The curvature of the energy in N for hard-core bosons on a tree of six sites

The bonds ⟨ij⟩ are 1–2, 2–3, 2–4, 4–5, 4–6. N bosons, at most one to a site, have H = Σ [V nᵢnⱼ − t(bᵢ†bⱼ + bⱼ†bᵢ)]. With E(N) the lowest eigenvalue, is G = E(N + 1) + E(N − 1) − 2E(N) positive?
  (a) N = 2; t = 1; V = 4
  (b) N = 2; t = 1 on 2–4 and 2 elsewhere; V = 4 on 2–4 and −4 elsewhere

Bounds are rounded outwards (lower ones down, upper ones up). Percentages come from the rounded numbers as printed.

(a) Take N = 1. No off-diagonal element is positive, so by Perron–Frobenius some ground state is nonnegative and has every symmetry. Up to the site permutations (1 5 3 6)(2 4) and (1 3), the amplitudes (with their weights) are ψ₁ on 100000 (4), ψ₂ on 010000 (2). The weight w counts the configurations that share an amplitude. H is symmetric for the squared norm Σ wψ², and ⟨H⟩ = Σ wψ(Hψ)/Σ wψ². On the amplitudes, H acts as
  (Hψ)₁ = −ψ₂
  (Hψ)₂ = −2ψ₁ − ψ₂
For any positive ψ, the lowest level is a weighted average of the entry-by-entry ratios Hψ/ψ, as the overlap of ψ with that nonnegative ground state shows. So the least ratio is a lower bound (Barta), while ⟨H⟩ is an upper bound. ψ = (1, 2) gives Hψ = (−2, −4), and the ratios are all equal, so E(1) = −2.

Take N = 2. The amplitudes (with their weights) are ψ₁ on 110000 (4), ψ₂ on 101000 (2), ψ₃ on 100100 (4), ψ₄ on 100010 (4), ψ₅ on 010100 (1). Now
  (Hψ)₁ = 4ψ₁ − ψ₂ − ψ₃
  (Hψ)₂ = −2ψ₁
  (Hψ)₃ = −ψ₁ − 2ψ₄ − ψ₅
  (Hψ)₄ = −2ψ₃
  (Hψ)₅ = −4ψ₃ + 4ψ₅
ψ = (7, 6, 38, 31, 24) gives Hψ = (−16, −14, −93, −76, −56), with ratios of about −2.29, −2.33, −2.45, −2.45, −2.33. The least gives E(2) ≥ −76/31 ≥ −2.4517, and ⟨H⟩ = (−448 − 168 − 14136 − 9424 − 1344)/(196 + 72 + 5776 + 3844 + 576) = −1595/654 ≤ −2.4388.

Take N = 3. The amplitudes (with their weights) are ψ₁ on 111000 (2), ψ₂ on 110100 (4), ψ₃ on 110010 (8), ψ₄ on 101100 (2), ψ₅ on 101010 (4). Now
  (Hψ)₁ = 8ψ₁ − ψ₄
  (Hψ)₂ = 8ψ₂ − 2ψ₃ − ψ₄
  (Hψ)₃ = −ψ₂ + 3ψ₃ − ψ₅
  (Hψ)₄ = −ψ₁ − 2ψ₂ − 2ψ₅
  (Hψ)₅ = −2ψ₃ − ψ₄
ψ = (4, 5, 6, 33, 24) gives Hψ = (−1, −5, −11, −62, −45), with ratios of about −0.25, −1, −1.83, −1.88, −1.875. The least gives E(3) ≥ −62/33 ≥ −1.8788, and ⟨H⟩ = (−8 − 100 − 528 − 4092 − 4320)/(32 + 100 + 288 + 2178 + 2304) = −1508/817 ≤ −1.8457.

Hence G ≥ −1.8788 − 2 − 2·(−2.4388) = 0.9988 and G ≤ −1.8457 − 2 − 2·(−2.4517) = 1.0577, a range of 5.7% of the uncertified numerical value 1.029. So G > 0, and at any chemical potential μ strictly between −0.4388 and 0.56, E − μN is lower at N = 2 than at 1 or 3.

(b) Take N = 1. Up to the site permutations (1 5 3 6)(2 4) and (1 3), the amplitudes (with their weights) are ψ₁ on 100000 (4), ψ₂ on 010000 (2). Now
  (Hψ)₁ = −2ψ₂
  (Hψ)₂ = −4ψ₁ − ψ₂
ψ = (16, 27) gives Hψ = (−54, −91), with ratios of about −3.375, −3.37. The least gives E(1) ≥ −27/8 = −3.375, and ⟨H⟩ = (−3456 − 4914)/(1024 + 1458) = −4185/1241 ≤ −3.3722.

Take N = 2. The amplitudes (with their weights) are ψ₁ on 110000 (4), ψ₂ on 101000 (2), ψ₃ on 100100 (4), ψ₄ on 100010 (4), ψ₅ on 010100 (1). Now
  (Hψ)₁ = −4ψ₁ − 2ψ₂ − ψ₃
  (Hψ)₂ = −4ψ₁
  (Hψ)₃ = −ψ₁ − 4ψ₄ − 2ψ₅
  (Hψ)₄ = −4ψ₃
  (Hψ)₅ = −8ψ₃ + 4ψ₅
ψ = (9, 6, 6, 4, 5) gives Hψ = (−54, −36, −35, −24, −28), with ratios of about −6, −6, −5.83, −6, −5.6. The least gives E(2) ≥ −6, and ⟨H⟩ = (−1944 − 432 − 840 − 384 − 140)/(324 + 72 + 144 + 64 + 25) = −220/37 ≤ −5.9459.

Take N = 3. The amplitudes (with their weights) are ψ₁ on 111000 (2), ψ₂ on 110100 (4), ψ₃ on 110010 (8), ψ₄ on 101100 (2), ψ₅ on 101010 (4). Now
  (Hψ)₁ = −8ψ₁ − ψ₄
  (Hψ)₂ = −4ψ₃ − 2ψ₄
  (Hψ)₃ = −2ψ₂ − 5ψ₃ − 2ψ₅
  (Hψ)₄ = −ψ₁ − 4ψ₂ − 4ψ₅
  (Hψ)₅ = −4ψ₃ − 2ψ₄
ψ = (35, 7, 9, 11, 7) gives Hψ = (−291, −58, −73, −91, −58), with ratios of about −8.31, −8.29, −8.11, −8.27, −8.29. The least gives E(3) ≥ −291/35 ≥ −8.3143, and ⟨H⟩ = (−20370 − 1624 − 5256 − 2002 − 1624)/(2450 + 196 + 648 + 242 + 196) = −2573/311 ≤ −8.2733.

Hence G ≥ −8.3143 − 3.375 − 2·(−5.9459) = 0.2025 and G ≤ −8.2733 − 3.3722 − 2·(−6) = 0.3545, a range of 61% of the numerical value 0.248. So G > 0, and at any chemical potential μ strictly between −2.5709 and −2.3684, E − μN is lower at N = 2 than at 1 or 3.